Seven quantum particles joined as a network of 10 bonds: bounds from springs

Seven distinguishable particles of mass 1 move in the three-dimensional continuum at zero total momentum. They are bonded along 12, 14, 15, 16, 23, 26, 27, 34, 36, 45, and H = Σpᵢ²/2mᵢ + Σ_bonds v(r), with ħ = 1. Bound the ground-state energy E for v = −1/√r and v = r.

Bounds are rounded outwards (lower ones down, upper ones up), and the constants in their formulas in the safe direction. Percentages come from the printed numbers.

If the kinetic energy is at least Σap², with each p conjugate to its bond, then E is at least the sum of the lowest levels e(a) of ap² + v. The naive split divides each particle's 1/2m equally among its bonds. Any springs kr²/2 on the bonds give a split that wastes nothing: if their ground state has ⟨r²⟩ = (3/2)D on a bond, then a = kD²/2 and p = Σₗ⟨rₗ·r⟩pₗ/⟨r²⟩ (optimized Hall–Post). In the tables D, a and e are rounded down in turn, and sums count each bond of a row. For k = 1 the normal modes' z = ω² solve (z − 4)(z⁵ − 16z⁴ + 94z³ − 248z² + 286z − 112) = 0, and are 0.800, 1.69, 3.08, 4, 4.66, 5.77, so Σω = ΣD ≈ 10.51.
bonds | naive a | D | a
12 | 1/8 + 1/8 = 1/4 | 0.971173 | 0.471588
14 | 1/8 + 1/6 = 7/24 | 0.982307 | 0.482463
15 | 1/8 + 1/4 = 3/8 | 1.077770 | 0.580794
16 | 1/8 + 1/6 = 7/24 | 0.999407 | 0.499407
23 | 1/8 + 1/6 = 7/24 | 0.997115 | 0.497119
26 | 1/8 + 1/6 = 7/24 | 0.975455 | 0.475756
27 | 1/8 + 1/2 = 5/8 | 1.303606 | 0.849694
34 | 1/6 + 1/6 = 1/3 | 1.077770 | 0.580794
36 | 1/6 + 1/6 = 1/3 | 1.023057 | 0.523322
45 | 1/6 + 1/4 = 5/12 | 1.102565 | 0.607824

For v = −1/√r, scaling gives e(a) ≥ −0.438042/a^(1/3). The best springs obey k ∝ 1/D^(5/4), solved by iteration (0.05 s) and rounded.
bond | naive e | e at k = 1 | tuned k | D | a | e
12 | −0.6954 | −0.56277 | 1 | 0.9959 | 0.4959 | −0.55342
14 | −0.6606 | −0.55851 | 0.95 | 1.0386 | 0.5123 | −0.54745
15 | −0.6075 | −0.52502 | 0.8 | 1.1914 | 0.5677 | −0.52903
16 | −0.6606 | −0.55212 | 0.97 | 1.0206 | 0.5051 | −0.55004
23 | −0.6606 | −0.55297 | 0.95 | 1.0376 | 0.5113 | −0.54781
26 | −0.6606 | −0.56112 | 1 | 0.9954 | 0.4954 | −0.55361
27 | −0.5124 | −0.46249 | 0.45 | 1.8853 | 0.7997 | −0.47193
34 | −0.6318 | −0.52502 | 0.82 | 1.1633 | 0.5548 | −0.53310
36 | −0.6318 | −0.54358 | 0.92 | 1.0612 | 0.5180 | −0.54544
45 | −0.5865 | −0.51712 | 0.76 | 1.2368 | 0.5812 | −0.52490
Summing over bonds gives E ≥ −6.3078 (naive), −5.36072 (k = 1) and −5.35673 (tuned k). Parabolas α + 0.0414 kr²/2 that touch v lie above it, so envelope theory gives Σα + (3/2)Σω ≤ −7.3467 + 14.4388 × √0.0414, and E ≤ −4.4088. A Gaussian with variances sD has ⟨H⟩ ≤ 3.6097/s − 8.3297/s^(1/4), so E ≤ −5.2006 at s = 2.08. Write it as exp(−ρ²/4s). Any function of this hyperradius ρ sees at most −0.80216∇² − 16.853/√ρ in 18 dimensions, the operator that reproduces those terms, so E ≤ −5.2288.
Thus −5.35673 ≤ E ≤ −5.2288. Relative to the best upper bound, the three splits fall short by 21%, 2.5% and 2.4%, and the envelope misses by 16%. Tuning the springs closes 3% of the gap left at k = 1.

For v = r, scaling gives e(a) ≥ 2.3381 a^(1/3). The best springs obey k ∝ 1/√D, solved by iteration (0.06 s) and rounded.
bond | naive e | e at k = 1 | tuned k | D | a | e
12 | 1.472 | 1.81991 | 1 | 0.978313 | 0.478548 | 1.82882
14 | 1.550 | 1.83379 | 0.99 | 0.997176 | 0.492208 | 1.84606
15 | 1.686 | 1.95075 | 0.94 | 1.107509 | 0.576490 | 1.94592
16 | 1.550 | 1.85501 | 0.99 | 1.006137 | 0.501094 | 1.85710
23 | 1.550 | 1.85218 | 0.98 | 1.010448 | 0.500292 | 1.85611
26 | 1.550 | 1.82525 | 1 | 0.981792 | 0.481957 | 1.83315
27 | 1.999 | 2.21454 | 0.83 | 1.421309 | 0.838349 | 2.20464
34 | 1.621 | 1.95075 | 0.94 | 1.103593 | 0.572421 | 1.94133
36 | 1.621 | 1.88416 | 0.97 | 1.036332 | 0.520882 | 1.88123
45 | 1.746 | 1.98056 | 0.93 | 1.137137 | 0.601282 | 1.97343
Summing over bonds gives E ≥ 16.345 (naive), 19.16690 (k = 1) and 19.16779 (tuned k). Parabolas α + 0.774 kr²/2 that touch v lie above it, so envelope theory gives Σα + (3/2)Σω ≤ 6.770 + 15.382 × √0.774, and E ≤ 20.303. A Gaussian with variances sD has ⟨H⟩ ≤ 3.84545/s + 16.5422 √s, so E ≤ 19.223 at s = 0.6. Functions of its hyperradius see at most −0.854545∇² + 3.95354 ρ in 18 dimensions, so E ≤ 19.211.
Thus 19.16779 ≤ E ≤ 19.211. Relative to the best upper bound, the three splits fall short by 15%, 0.23% and 0.22%, and the envelope misses by 5.7%. Tuning the springs closes 2% of the gap left at k = 1.